Delsarte–Yudin and Cohn–Woo three-point bounds for 10 particles on the sphere S⁷ with the long-range repulsion −√r

N = 10 classical particles lie on the unit sphere in ℝ⁸, and r is the chord between two. The energy E sums −√r over all 45 pairs, and E₀ is its minimum.

Bounds are rounded outwards (lower ones down, upper ones up). The percentages that pairs and triples leave or close come from the printed bounds.

With t = x·y = 1 − r²/2, a pair has f(t) = −(2 − 2t)^(1/4). The zonal polynomials of S⁷ are P₁ = t, P₂ = (8t² − 1)/7, P₃ = (10t³ − 3t)/7, P₄ = (40t⁴ − 20t² + 1)/21, … By the addition theorem, each structure factor S_k = 1 + (1/5) Σ_pairs P_k(t) is a sum of squares. For h = Σ c_k P_k,
E = 50 c₀ − 5 h(1) + Σ_pairs (f − h) + 5 Σ_(k≥1) c_k S_k,
so E₀ ≥ 50 c₀ − 5 h(1) if h ≤ f and c₁, c₂, … ≥ 0.

Where should h touch f? The uniform moments are ⟨t^j⟩ = 0, 1/8, 0, … If S₁ to S_m vanished, a particle's 9 partners would have Σ t^j = 10⟨t^j⟩ − 1 = −1, 1/4, −1, … up to j = m. Rule m, the Gauss or Radau quadrature for these sums, puts w partners at each root t of a polynomial. As f's derivatives are nonnegative, its Hermite interpolant there is an h ≤ f. Each has c_k ≥ 0, and proves E₀ ≥ 5 Σ w f. The last column is the rule's own 1 + Σ w P_(m+1)(t), which no real configuration can make negative. All entries are calculated from the unrounded t and w.
m | polynomial | t (w) | f(t) | lower bound | S_(m+1)
1 | 9t + 1 | −1/9 (9) | −1.221 | −54.9427 | −0.16
2 | (t + 1)(32t + 3) | −1 (0.17), −3/32 (8.83) | −1.414, −1.216 | −54.8975 | 1.2
At m = 3, 4t² + 28t + 3 has a root outside (−1, 1). Rule 2 has S₄ = 1.5, S₅ = 0.64, S₆ = 1.0, S₇ = 0.94, S₈ = 1.2, and nothing negative up to k = 14, so by duality those degrees add nothing.

For an explicit h of degree 2, round the nodes to −1, −0.1, −0.1 (doubled where h is tangent). Calculated unrounded and shown to 5 decimals, f's divided differences are
order 0: −1.41421, −1.21788, −1.21788
order 1: 0.21814, 0.27679
order 2: 0.06516
h = −1.41421 + 0.21814(t + 1) + 0.06516(t + 1)(t + 0.1)
= −1.18955 + 0.28982t + 0.06516t²
= −1.18141 + 0.28982 P₁ + 0.05702 P₂.
Here f − h = (t + 1)(t + 0.1)² f⁽³⁾(ξ)/6 ≥ 0, h(1) = −0.8346 and E₀ ≥ −54.898.

Could real particles follow rule 2? Call its shells A, B. The polynomials ℓ_a = Σ ℓ_ak P_k that are 1 on shell a and 0 on the others are −0.1034 − 1.1034 P₁, 1.1034 + 1.1034 P₁. Sums of their products would be uniform averages, so a pair in shell c, at t, would carry 10 Σ ℓ_ak ℓ_bk P_k(t)/n_k − ℓ_a(1)δ_bc − ℓ_b(1)δ_ac triangles with the other sides a and b, where n_k = 1, 8 counts harmonics. The table uses the unrounded t and ℓ.
ab on c | Gram determinant | count
AA on A | −4 | 0.999
AB on A | −1.196 | −1.826
BB on A | −0.035 | 10.654
AA on B | −1.196 | −0.036
AB on B | −0.035 | 0.208
BB on B | 0.972 | 7.62
The count is negative for AB on A and AA on B. The count is positive, although a negative determinant forbids the triangle, for AA on A, BB on A and AB on B.

For three distinct particles x, y, z let u = x·y, v = x·z, p = y·z − uv and q = (1 − u²)(1 − v²). The zonal polynomials of the azimuths about x become Q₀ = 1, Q₁ = p, Q₂ = (7p² − q)/6, Q₃ = (3p³ − pq)/2, Q₄ = (33p⁴ − 18p²q + q²)/16, Q₅ = (143p⁵ − 110p³q + 15pq²)/48, … Averaged over triples, M_k[i, j] = 8⟨u^i v^j Q_k⟩ + ⟨u^(i+j) (1 − u²)^k⟩ is positive semidefinite, by the same addition theorem, and the Gram determinant requires q ≥ p². A semidefinite program adds this up to total degree D, and interval arithmetic verifies its bound.
D | moments | nearest shells t (w) with w > 0.06, uncertified | lower bound | seconds
4 | 10 | −1 (0.2), −0.13 (4.6), −0.05 (4.2) | −54.8909 | 0.1
6 | 22 | −0.77 (0.3), −0.11 (6.9), 0.0003 (1.8) | −54.88662 | 0.3
8 | 40 | −0.98 (0.1), −0.21 (3.3), −0.11 (1.8), −0.0003 (3.8) | −54.88204 | 0.6
10 | 66 | −1 (0.1), −0.2 (4.1), −0.02 (4.8), 0.19 (0.1) | −54.88163 | 1.1
12 | 101 | −1 (0.1), −0.2 (4.2), −0.02 (4.6), 0.16 (0.1) | −54.88140 | 1.2
14 | 146 | −1 (0.1), −0.2 (4), −0.03 (4.5), 0.09 (0.3) | −54.88125 | 3.4

The best of 1000 numerical descents has, numerically, the same distances around every particle. Its pairs lie at t = −1/4 (×20), 0 (×25), where f = −1.257, −1.189. Its verified energy gives −54.88125 ≤ E₀ ≤ −54.87884. Random positions average −52.781, so the correlation energy (the amount that the upper bound saves) is 2.098. Pairs alone leave 0.89% of the correlation energy. Triples close 35.4% of that at D = 4, 58.3% at D = 6, 82.9% at D = 8, 85.0% at D = 10, 86.3% at D = 12 and 87.1% at D = 14, leaving 0.11%.

At D = 6 the gain over pairs (uncertified) falls to 12% without M₁ and 21% without M₂. It stays above 95% without any one of q ≥ p², M₀ and M₃. At D = 14, S₁ to S₄ are 0, 0.015, 1.3, 1.4 in the relaxed optimum (where 0 means under 10⁻⁴) and 0, 0, 1.3, 1.2 in the trial. On the trial, the certificate's slack comes from M₂ (81%), penalized triangles (19%) and smaller terms (under 1%). No pair's slack can exceed the gap, so interval bounds on it show that a ground state has every r ≥ 0.42.